Free energy of a sixteen-vertex model on the square lattice

Each edge of the infinite square lattice is empty (0) or carries a bond (1). A vertex has Boltzmann weight 1 with no bond or four bonds; 3 with one bond; 2 with two bonds in line or three bonds; and is otherwise forbidden. Bound κ = lim Z^(1/N), where Z sums these weights on a rectangle of N vertices, with the outgoing edges free. The free energy per vertex is −kT ln κ.

Bounds are rounded outwards (lower ones down, upper ones up). Gaps and percentages come from the printed numbers.

Let λₙ and μₙ be the growth factors of Z per row on an open strip and on a cylinder, with rows of n vertices. Building Z column by column instead uses a matrix S that is symmetric, because the weights are mirror symmetric. Rayleigh's principle for S, with half of a strip as trial vector, gives κ^(n−m) ≥ λₙ/λₘ for even m < n, and tr Sⁿ gives κⁿ ≤ μₙ for even n (Calkin–Wilf).

Each growth factor is the top eigenvalue of a transfer matrix T, in which a row stands for the n edges that lead to the next. Rows equivalent under spatial symmetry form one class. Entry (i, j) sums the weights of all rows of class j that can follow one of class i. Rows that are forbidden, or that nothing can follow, are left out.

With no vertices a row is one free edge, so λ₀ = 2.
Strip of 1, on 0, 1: T = [9 5; 5 7], so λ₁ = 8 + √26 ≈ 13.099.
Strip of 2, on 00, 01, 11: T = [41 44 13; 22 44 18; 13 36 25] has the characteristic factor x³ − 110x² + 2144x − 7488, so λ₂ ≈ 86.112.
Cylinder of 2, joined both ways round, on 00, 01, 11: T = [23 14 13; 7 29 8; 13 16 13] has the characteristic factor x³ − 65x² + 948x − 2464, so μ₂ ≈ 45.255.
Strip of 3, on 000, 001, 010, 011, 101, 111: T = [186 202 98 112 53 35; 101 195 56 113 75 48; 98 112 137 160 35 46; 56 113 80 157 48 64; 53 150 35 96 106 66; 35 96 46 128 66 89] maps (40, 33, 33, 28, 27, 24) to (22747, 18664, 18666, 15837, 15359, 13588), so 18664/33 ≤ λ₃ ≤ 15359/27. Numerically, λ₃ ≈ 566.59.
Cylinder of 3, on 000, 001, 011, 111: T = [90 168 51 35; 56 103 115 22; 17 115 98 34; 35 66 102 45] maps (51, 42, 36, 34) to (14672, 12070, 10381, 9759), so 9759/34 ≤ μ₃ ≤ 10381/36. Numerically, μ₃ ≈ 287.71.
Strip of 4, on 0000, 0001, 0010, 0011, 0101, 0110, 0111, 1001, 1011, 1111: T = [845 914 896 518 476 244 296 250 266 97; 457 893 497 493 469 148 301 351 375 132; 448 497 872 514 479 346 414 133 291 122; 259 493 514 605 398 200 400 186 401 170; 238 469 479 398 565 214 416 189 406 168; 244 296 692 400 428 493 568 97 244 164; 148 301 414 400 416 284 559 132 338 228; 250 702 266 372 378 97 264 493 528 180; 133 375 291 401 406 122 338 264 560 234; 97 264 244 340 336 164 456 180 468 317] maps (49, 40, 40, 34, 33, 34, 29, 33, 28, 25) to (182128, 149376, 149352, 126691, 122904, 126567, 108567, 122599, 104381, 93490), so 122599/33 ≤ λ₄ ≤ 108567/29. Numerically, λ₄ ≈ 3728.7.
Cylinder of 4, on 0000, 0001, 0011, 0101, 0111, 1111: T = [431 868 568 266 172 97; 217 736 438 204 403 62; 142 438 546 208 392 92; 133 408 416 325 412 88; 43 403 392 206 466 118; 97 248 368 176 472 161] maps (50, 41, 35, 34, 30, 28) to (93938, 77118, 65576, 63812, 56681, 52550), so 65576/35 ≤ μ₄ ≤ 56681/30. Numerically, μ₄ ≈ 1879.8.

Each eigenvalue lies between a Rayleigh quotient and the largest ratio (Tv)ᵢ/vᵢ of a positive vector (Collatz–Wielandt), and what follows uses those enclosures unrounded, or the exact values. The table skips some odd n, takes the best m, and gives the least gap so far in ln κ over the estimated entropy, Δ ≈ 1.03 per vertex.
n | m | κ ≥ | κ ≤ | gap/Δ | time
1 | 0 | 6.5495 | – | – | <0.01 s
2 | 0 | 6.5617 | 6.7273 | 2.4% | <0.01 s
3 | 2 | 6.5796 | – | 2.2% | <0.01 s
4 | 2 | 6.5803 | 6.5846 | 0.063% | <0.01 s
5 | 4 | 6.5813 | – | 0.049% | <0.01 s
6 | 4 | 6.58134 | 6.58150 | 0.0024% | <0.01 s
8 | 6 | 6.5813998 | 6.5814063 | 9.6×10⁻⁵% | <0.01 s
10 | 8 | 6.58140282 | 6.58140312 | 4.4×10⁻⁶% | 0.01 s
12 | 10 | 6.581402986 | 6.581403001 | 2.2×10⁻⁷% | 0.06 s

In ln κ, the row n = 4 lies 0.016% of Δ below the best lower bound and 0.047% above the best upper one, whereas the naive λ₄^(1/4) = 7.814 lies 17% above the upper.

Altogether 1.8842479423 ≤ ln κ ≤ 1.8842479447. Averaging each vertex weight independently, like Pauling, gives κ ≈ 4 × 26/16 = 6.5000, whose logarithm lies 1.2% of Δ below the lower bound.